TM gap above band 3 of a hexagonal photonic crystal of round rods, with plane group p3

Light in the plane of an infinite crystal obeys −∇²E = (2πν)² εE, for the field perpendicular to the plane, where ν is 1 over the vacuum wavelength. The cell is spanned by two unit vectors 120° apart. With centres in fractional coordinates, ε = 4 in discs of radius 0.1 centred at (0.3, 0.1), (0.8, 0.7) and (0.9, 0.2); and ε = 1 elsewhere. Bound max ν₃(k) and min ν₄(k) over the Brillouin zone.

Bounds, including that on |k|, are rounded outwards (lower ones down, upper ones up). So are the percentages that bound gap/midgap, which come from the printed bounds on ν.

Wave vectors are listed in the reciprocal basis, so exp(2πi G·r) is periodic for integers G = (h, j), and |G|² = (4/3)[h² + hj + j²]. The discs fill f = 3×π×0.1²/(√3/2) ≈ 0.1088 of the cell. So ε has mean 1.326 and Fourier coefficients 3 × f F S, where F = 2J₁(x)/x at x = 2π|G| × radius, and S is the mean of exp(−2πi G·r) over the centres. These are the first few, with each entry calculated from unrounded values:

G | G² | x | F | S | coefficient
(1, 0) | 4/3 | 0.73 | 0.936 | 0.270 + 0.196i | 0.082 + 0.060i
(1, 1) | 4 | 1.26 | 0.815 | −0.333 − 0.392i | −0.089 − 0.104i
(2, 0) | 16/3 | 1.45 | 0.759 | −0.436 + 0.709i | −0.108 + 0.176i
(1, 2) | 28/3 | 1.92 | 0.605 | −0.333 − 0.634i | −0.066 − 0.125i
(2, 1) | 28/3 | 1.92 | 0.605 | 0.127 | 0.025
(3, 0) | 12 | 2.18 | 0.514 | −0.103 + 0.317i | −0.017 + 0.053i
(2, 2) | 16 | 2.51 | 0.393 | 0.539 | 0.069

Write [g] for a function's matrix in the kept plane waves. Ritz's method, with [ε], gives upper bounds. By Cauchy–Schwarz, multiplication by a positive g is at least the operator that is [1/g]⁻¹ on those waves and 0 on the rest. Apply that to g = c − ε, with a constant c > 4. The omitted waves then decouple and see ε = c. So replacing [ε] by c − [1/g]⁻¹ gives lower bounds, so long as each omitted wave has |k + G|² ≥ cν².

Symmetry and time reversal leave 1/6 of the zone, a triangle with corners Γ = (0, 0), K′ = (2/3, −1/3) and K = (1/3, 1/3). There |k| ≤ 0.6667, so c = (least omitted |G| − 0.6667)²/1.1², rounded down, serves up to ν = 1.1. Where a coarse search puts the edges:

waves | next G² | c | ν₃ at Γ | ν₄ at M = (1/2, 0) | time
13 | 16/3 | 2.23 | ≤ 0.848, no lower bound | ≤ 0.922, no lower bound | 4 ms
43 | 52/3 | 10.1 | [0.811, 0.829] | [0.9025, 0.9123] | 13 ms
121 | 48 | 32.4 | [0.8232, 0.8260] | [0.9093, 0.9105] | 71 ms
349 | 388/3 | 94.7 | [0.82510, 0.82559] | [0.91006, 0.91028] | 0.98 s

With 349 waves, the symmetry points and corners have:

k | vacuum ν² | ν₃ | ν₄
Γ | 0, 4/3 (×6) | [0.825, 0.826] | [1.033, 1.034]
M = (1/2, 0) | 1/3 (×2), 1 (×2) | [0.779, 0.780] | [0.910, 0.911]
K′ | 4/9 (×3), 16/9 (×3) | [0.611, 0.612] | [0.989, 0.991]

The quadratic form is convex in k. So on a triangle, the top Ritz value in the centre's three lowest states is greatest at a corner, and bounds ν₃ from above. Five triangles give ν₃ ≤ 0.8894:

corners | its ν there
Γ, (1/3, −1/6), (1/6, 1/6) | 0.8777, 0.8171, 0.8171
(1/6, 1/6), (1/3, −1/6), (1/3, 1/12) | 0.7863, 0.8444, 0.7753
(1/6, 1/6), (1/3, 1/12), K | 0.7624, 0.7727, 0.6177
(1/3, −1/6), (1/2, 0), K | 0.8894, 0.7905, 0.6918
(1/3, −1/6), K′, (1/2, 0) | 0.7644, 0.6192, 0.8209

For ν₄, take the lower-bound form, replace it by its tangent in k at the centre, and add a large penalty, of rank three, on its own three lowest states there. The least eigenvalue is then at most ν₄², and concave in k, so it's least at a corner. Five triangles give ν₄ ≥ 0.8576, as the worst cell keeps the better bound that the same test gave on a larger cell, from which it was cut:

corners | its ν there | bound kept from a larger cell
Γ, (1/3, −1/6), (1/6, 1/6) | 1.0022, 0.9110, 0.9098 | –
(1/6, 1/6), (1/3, −1/6), K | 0.9582, 0.8053, 0.9404 | 0.8576 on Γ, (1/3, −1/6), K
(1/3, −1/6), (1/2, 0), (1/3, 1/12) | 0.9295, 0.8961, 0.8958 | –
(1/3, −1/6), K′, (1/2, 0) | 0.9458, 0.9731, 0.8623 | –
(1/3, 1/12), (1/2, 0), K | 0.9274, 0.8733, 0.9696 | –

Now bisect the worst cell repeatedly, each half keeping its parent's bound if that is better.

triangles | max ν₃ ≤ | min ν₄ ≥ | gap/midgap ≥ | time
1 + 1 | 0.9424 | 0.8052 | not proved | 0.4 s
5 + 5 | 0.8894 | 0.8576 | not proved | 2.3 s
20 + 20 | 0.8273 | 0.8958 | 7.9% | 9.2 s
80 + 80 | 0.8256 | 0.9100 | 9.7% | 34 s
80 + 240 | 0.8256 | 0.9100 | 9.7% | 84 s

So 0.8256 < ν < 0.9100 has no TM mode. Conversely ν₃ ≥ 0.8251 at Γ and ν₄ ≤ 0.91028 at M = (1/2, 0), which encloses both edges and limits the ratio to 9.9%. Before rounding, the cutoff's uncertainty in those two levels makes up nearly all of the enclosures' combined width. Those two Ritz states hold 71% and 23% of their electric energy where ε = 4.

TE modes fill this gap: band 3 runs from below 0.633 at K′ to above 1.041 at Γ.

With 151 waves and other sizes:

radius | max ν₃ | min ν₄
0.085 | [0.875, 0.880] | [0.930, 0.932]
0.095 | [0.839, 0.843] | [0.915, 0.918]
0.105 | [0.806, 0.811] | [0.901, 0.904]
0.115 | [0.778, 0.782] | [0.886, 0.889]

Raising ε anywhere lowers every frequency, so 0.88 < ν < 0.886 stays free of TM modes even if each radius errs independently by up to 0.015.